Enclosing the natural occupation numbers of psoralen

Psoralen, C₁₁H₆O₃, has the SMILES O=c1ccc2cc3ccoc3cc2o1, whose order numbers its heavy atoms. It is held planar, with these (y, z) in Å: O1 (1.30, 4.32), C2 (0.67, 3.29), C3 (−0.79, 3.17), C4 (−1.40, 1.96), C5 (−0.63, 0.74), C6 (−1.22, −0.54), C7 (−0.40, −1.66), C8 (−0.60, −3.10), C9 (0.64, −3.65), O10 (1.63, −2.69), C11 (1.00, −1.48), C12 (1.63, −0.25), C13 (0.78, 0.86), O14 (1.38, 2.09). Hydrogens lie on the outer bisectors, with C–H = 1.09 Å. Ĥ is the Coulomb Hamiltonian of 8 of its 16 valence π electrons (88 electrons in all are frozen) in 8 orbitals: π₅² π₆² π₇² π₈² of Hartree–Fock (RHF) in 6-31G, and the lowest 4 of the 6 virtual π combinations closest to the STO-3G space. Its rounded integrals define a finite-basis problem, not the continuum one. Energies are in mEh, with totals counted from E(RHF) = −644.341 Eh. The Fock levels are π₅ −439 (20% each on C4 and C7), π₆ −418 (22% on C12), π₇ −333 (21% on C6), π₈ −314, π₉ 118 (23% on C4), π₁₀ 168 (26% on C13), π₁₁ 223 (24% on C2) and π₁₂ 281 (28% on C8). Percentages are uncertified weights of orbitals on atoms and, below, of vectors in excitations i → a of the RHF determinant (only the largest are listed).

ψ is the lowest of 1764 ¹A′ states (in Cs), and n₁ ≥ … ≥ n₈ are the eigenvalues of its spin-summed one-electron density matrix. Given sharp floors L under its energy and β under the next level, bound them from the energies E and occupations of trial states φ: the normalized Møller–Plesset wavefunctions through a given order. Bounds are rounded outwards. Widths are taken from the printed bounds; other table entries, intermediate steps and diagnostics use unrounded values.

As an exception, sums of occupations come from their rounded bounds. The margin (±) from Weyl's inequality is rounded up.

The second ¹A′ level (64% π₈ → π₉), rounded down, is β = 204. A verified Cholesky factorization of Ĥ − β plus a rank-one term proves that only ψ lies below it (this step needs the whole matrix, and is not timed below). A converged Temple bound gives L ≈ −55.8132. By Eckart, the angle between φ and ψ has sin²θ ≤ (E − L)/(β − L). Half of any orbital's occupation is a probability, sin²α, and no measurement separates two states by more than their angle, so α moves by at most θ. By min–max this holds for each n_k.

Order 2 lies 2.1794 above L, so θ ≤ arcsin √(2.1794/259.813) ≈ 0.09172. Its n₅ = 0.0416 has α = 0.1448, so ψ's lies between 2 sin²(0.1448 − θ) and 2 sin²(0.1448 + θ), in [0.005, 0.110]. Its n₄ = 1.9590 has α = 1.4271, so ψ's lies between 2 sin²(1.4271 − θ) and 2 sin²(1.4271 + θ), in [1.891, 1.995]. Weyl's inequality with the trace distance gives only n₅ = 0.0416 ± 0.184, which does not even prove it positive. The last column divides by the uncertified true n₅ = 0.0617.
φ | dimension | ms to find φ | E − L | θ ≤ | true θ (uncertified) | n₄ of φ | of ψ | n₅ of φ | of ψ | width/n₅
RHF | 1 | <0.1 | 55.8 | 0.482 | 0.28 | 2 | [1.570, 2] | 0 | [0, 0.430] | 7.0
order 1 | 153 | 3 | 9.31 | 0.191 | 0.12 | 1.9774 | [1.828, 2] | 0.0231 | [0, 0.173] | 2.8
order 2 | 1195 | 5 | 2.18 | 0.0918 | 0.061 | 1.9590 | [1.891, 1.995] | 0.0416 | [0.005, 0.110] | 1.7
order 3 | 1747 | 7 | 0.555 | 0.0463 | 0.031 | 1.9489 | [1.915, 1.974] | 0.0519 | [0.026, 0.086] | 0.97
order 4 | 1764 | 9 | 0.146 | 0.0237 | 0.016 | 1.9438 | [1.927, 1.959] | 0.0572 | [0.042, 0.074] | 0.52
order 6 | 1764 | 12 | 0.0101 | 0.00624 | 0.0040 | 1.9403 | [1.9359, 1.9445] | 0.0608 | [0.0566, 0.0652] | 0.14
order 8 | 1764 | 15 | 0.000682 | 0.00163 | 0.0010 | 1.9395 | [1.9384, 1.9407] | 0.0616 | [0.0604, 0.0628] | 0.039

With order 8's θ ≤ 0.00163:
occupation | φ's natural orbital | in φ | α | in ψ
n₁ | 93% π₅ | 1.9792 | 1.4686 | [1.9785, 1.9799]
n₂ | 78% π₆ | 1.9670 | 1.4420 | [1.9661, 1.9679]
n₃ | 70% π₇ | 1.9538 | 1.4182 | [1.9527, 1.9548]
n₄ | 63% π₈ | 1.9395 | 1.3960 | [1.9384, 1.9407]
n₅ | 69% π₁₀ | 0.0616 | 0.1764 | [0.0604, 0.0628]
n₆ | 63% π₉ | 0.0479 | 0.1553 | [0.0468, 0.0489]
n₇ | 63% π₁₂ | 0.0325 | 0.1278 | [0.0316, 0.0334]
n₈ | 80% π₁₁ | 0.0186 | 0.0965 | [0.0179, 0.0193]

The weak occupations, from n₅ on, add up to [0.1567, 0.1644], while 8 less the others gives [0.1567, 0.1643]. Between 0.02 and 1.98, a common rule for choosing active orbitals, lie n₁ to n₇, and provably no others. Lowering L by 0.1 would widen n₅ to [0.048, 0.076], by 1 to [0.026, 0.112] and by 10 to [0, 0.262].